Casimir bounds for Mn₁₆ as a polyhedron of 20 triangles and 4 quadrilaterals

All 16 sites are Mn²⁺ (s = 5/2). H = Σ J Sᵢ·Sⱼ over 38 bonds (model values, cm⁻¹):
J = 6 on the path 1–2–…–16, 1–9, 1–15, 1–16, 2–4, 2–5, 3–7, 3–8, 3–9, 4–6, 4–7, 5–13, 5–16, 6–12, 6–13, 7–11, 8–10, 8–11, 9–15, 10–14, 10–15, 12–14, 13–16, 14–16
Bound E₀, the lowest of its 2.8×10¹² energies, by splitting H into solvable pieces.

Bounds are rounded outwards (lower ones down, upper ones up). Gaps, the slack and its shares come from the printed numbers.

If H is a sum of pieces, E₀ is at least the sum of their lowest eigenvalues. S(A) sums the spins on the sites A, so S(A)² = Σ s(s+1) + 2Σ Sᵢ·Sⱼ. Two such spins of sizes a and b, coupled to c (written a ⊗ b → c), have S(A)·S(B) = [c(c+1) − a(a+1) − b(b+1)]/2. Images are under the 8 symmetries generated by (3 5)(6 7)(8 13)(9 16)(10 14)(11 12) and (1 11 2 12)(3 6 16 10)(4 13 15 8)(5 14 9 7).

Minimizing each bond, E₀ ≥ −38×6×(5/2)×(5/2 + 1) = −1995. That would need S₃·S(2,4,7,8,9) = −5×8.75 = −43.75, below its minimum −33.75.

A star is a site with some of its neighbours. A linear program shares the couplings among stars:
  3 S₃·S(2,4,7,8,9) ≥ −3×(5/2)×(25/2 + 1) = −101.25 [8 images]
  3 S₄·S(2,3,5,6,7) ≥ −3×(5/2)×(25/2 + 1) = −101.25; likewise S₈·S(3,7,9,10,11), S₁₃·S(5,6,12,14,16) and S₁₅·S(1,9,10,14,16)
  3 S₁·S(2,9,15,16) ≥ −3×(5/2)×(10 + 1) = −82.5; likewise S₂·S(1,3,4,5), S₁₁·S(7,8,10,12) and S₁₂·S(6,11,13,14)
Pairs in several pieces get their full J: 2×3 = 6 on 1–2, 1–9, 1–15, 3–4, 3–7, 3–8, 3–9 (and pairs equivalent by symmetry). So E₀ ≥ −8×101.25 − 4×101.25 − 4×82.5 = −1545. No weights do better: ⟨Sᵢ·Sⱼ⟩ = −6.25 on 1–2, 1–9, 3–4, 3–7, 3–8; −8.75 on 1–15, 3–9 (and images) obeys all such inequalities at this energy. But it makes S(1,9,15)² = 26.25 + 2×(−2×6.25 − 8.75) = −16.25, below its minimum 0.75.

Adding triangles:
  3 S₁·S(2,9,16) ≥ −3×(5/2)×(15/2 + 1) = −63.75; likewise S₂·S(1,3,5), S₁₁·S(7,10,12) and S₁₂·S(6,11,14)
  1.5 S(1,9,15)² ≥ 1.5×(1/2)×(3/2) = 1.125 [8 images]
  1.5 S(3,4,7)² ≥ 1.5×(1/2)×(3/2) = 1.125 [8 images]
  1.5 S(3,8,9)² ≥ 1.5×(1/2)×(3/2) = 1.125; likewise S(4,6,7)², S(5,13,16)² and S(10,14,15)²
  3 S₃·S₉ ≥ −3×(5/2)×(5/2 + 1) = −26.25; likewise S₅·S₁₆, S₆·S₇ and S₁₀·S₁₄
Pairs in several pieces get their full J: 2×3 = 6 on 1–2, 1–9, 1–15, 3–4, 3–7, 3–8, 3–9 (and pairs equivalent by symmetry). Subtract the squares' s(s+1) terms, 90×8.75 = 787.5. So E₀ ≥ −4×63.75 + 8×1.125 + 8×1.125 + 4×1.125 − 4×26.25 − 787.5 = −1125. Bicliques such as S(1,3)·S(2,9) gain nothing.

Any state's mean energy bounds E₀ from above. A collinear state with 2, 4, 7, 9, 10, 12, 13, 16 down frustrates 1–15, 2–4, 3–8, 4–7, 5–6, 8–11, 9–10, 12–13, 13–16, 14–15 and gives −28×37.5 + 10×37.5 = −675. In a coupled state Sᵢ acts as gᵢS(A) (projection theorem), with g = 1 at first. Joining A to B adds the energy K times the product S(A)·S(B), where K = Σ J gᵢgⱼ over the bonds between them:
  Align S(1,3,5) to 15/2: g = 1/3.
  Align S(4,9,16) to 15/2: g = 1/3.
  Align S(6,8,14) to 15/2: g = 1/3.
  Align S(7,10,12) to 15/2: g = 1/3.
  S(4,9,16) with S₁₅, 15/2 ⊗ 5/2 → 5: product (30 − 63.75 − 8.75)/2 = −21.25, K = 2×6×(1/3) = 4, energy −85; g scales by (63.75 − 21.25)/30 = 17/12 and −5/12.
  S(7,10,12) with S₁₁, 15/2 ⊗ 5/2 → 5: product (30 − 63.75 − 8.75)/2 = −21.25, K = 3×6×(1/3) = 6, energy −127.5; g scales by (63.75 − 21.25)/30 = 17/12 and −5/12.
  S₂ with S(4,9,15,16), 5/2 ⊗ 5 → 15/2: product (63.75 − 8.75 − 30)/2 = 12.5, K = 6×(17/36) = 17/6, energy 425/12; g scales by (8.75 + 12.5)/63.75 = 1/3 and 2/3.
  S(7,10,11,12) with S₁₃, 5 ⊗ 5/2 → 15/2: product (63.75 − 30 − 8.75)/2 = 12.5, K = 6×(17/36) = 17/6, energy 425/12; g scales by (30 + 12.5)/63.75 = 2/3 and 1/3.
  S(1,3,5) with S(2,4,9,15,16), 15/2 ⊗ 15/2 → 0: product (0 − 63.75 − 63.75)/2 = −63.75, K = 3×6×(1/3)×(1/3) + 6×6×(17/54)×(1/3) + 6×(−5/18)×(1/3) = 47/9, energy −3995/12.
  S(6,8,14) with S(7,10,11,12,13), 15/2 ⊗ 15/2 → 0: product (0 − 63.75 − 63.75)/2 = −63.75, K = 6×6×(17/54)×(1/3) + 2×6×(1/3)×(1/3) + 6×(−5/18)×(1/3) = 41/9, energy −3485/12.
So E₀ ≤ −85 − 127.5 + 2×425/12 − 3995/12 − 3485/12 = −765, with S = 0.

method | certified E₀ | relative gap to −801.20
38 bonds | ≥ −1995.00 | 149%
+ 356 stars | ≥ −1545.00 | 93%
+ 20 triangles | ≥ −1125.00 | 40%
+ 28 bicliques | ≥ −1125.00 | 40%
+ mixtures of S(A)², S(B)², S(A)·S(B) on pairs, ≤ 6 connected sites, stars or bicliques (0.5 s) | ≥ −900.69 | 12%
SDP, ⟨O†O⟩ ≥ 0 for O linear in the spins (21 moments, <0.1 s) | ≥ −995.25 | 24%
SDP, O quadratic (997 moments, 2 s) | ≥ −831.50 | 3.8%
collinear | ≤ −675.00 | 16%
coupled | ≤ −765.00 | 4.5%
matrix-product state (80 multiplets kept, S = 0, 12 s) | ≤ −801.20 | 0

Uncertified ⟨Sᵢ·Sⱼ⟩, averaged over images, in the matrix-product state (coupled state in brackets): −6.89 (−7.08) on 1–2, −6.05 (−6.89) on 1–9, 2.32 (5.90) on 1–15, −5.42 (−6.89) on 3–4, 0.15 (0.00) on 3–7, −2.56 (0.00) on 3–8, −4.35 (−6.69) on 3–9. The last split's slack, −801.2 + 1125 = 323.8, divides among its pieces by how far their means in that state (from unrounded correlations) exceed their minima:
piece | mean | minimum | share with images
1.5 S(3,4,7)² | 15.9 | 1.125 | 37%
1.5 S(1,9,15)² | 12 | 1.125 | 27%
3 S₃·S₉ | −13 | −26.25 | 16%
1.5 S(3,8,9)² | 11.0 | 1.125 | 12%
3 S₁·S(2,9,16) | −56.9 | −63.75 | 8%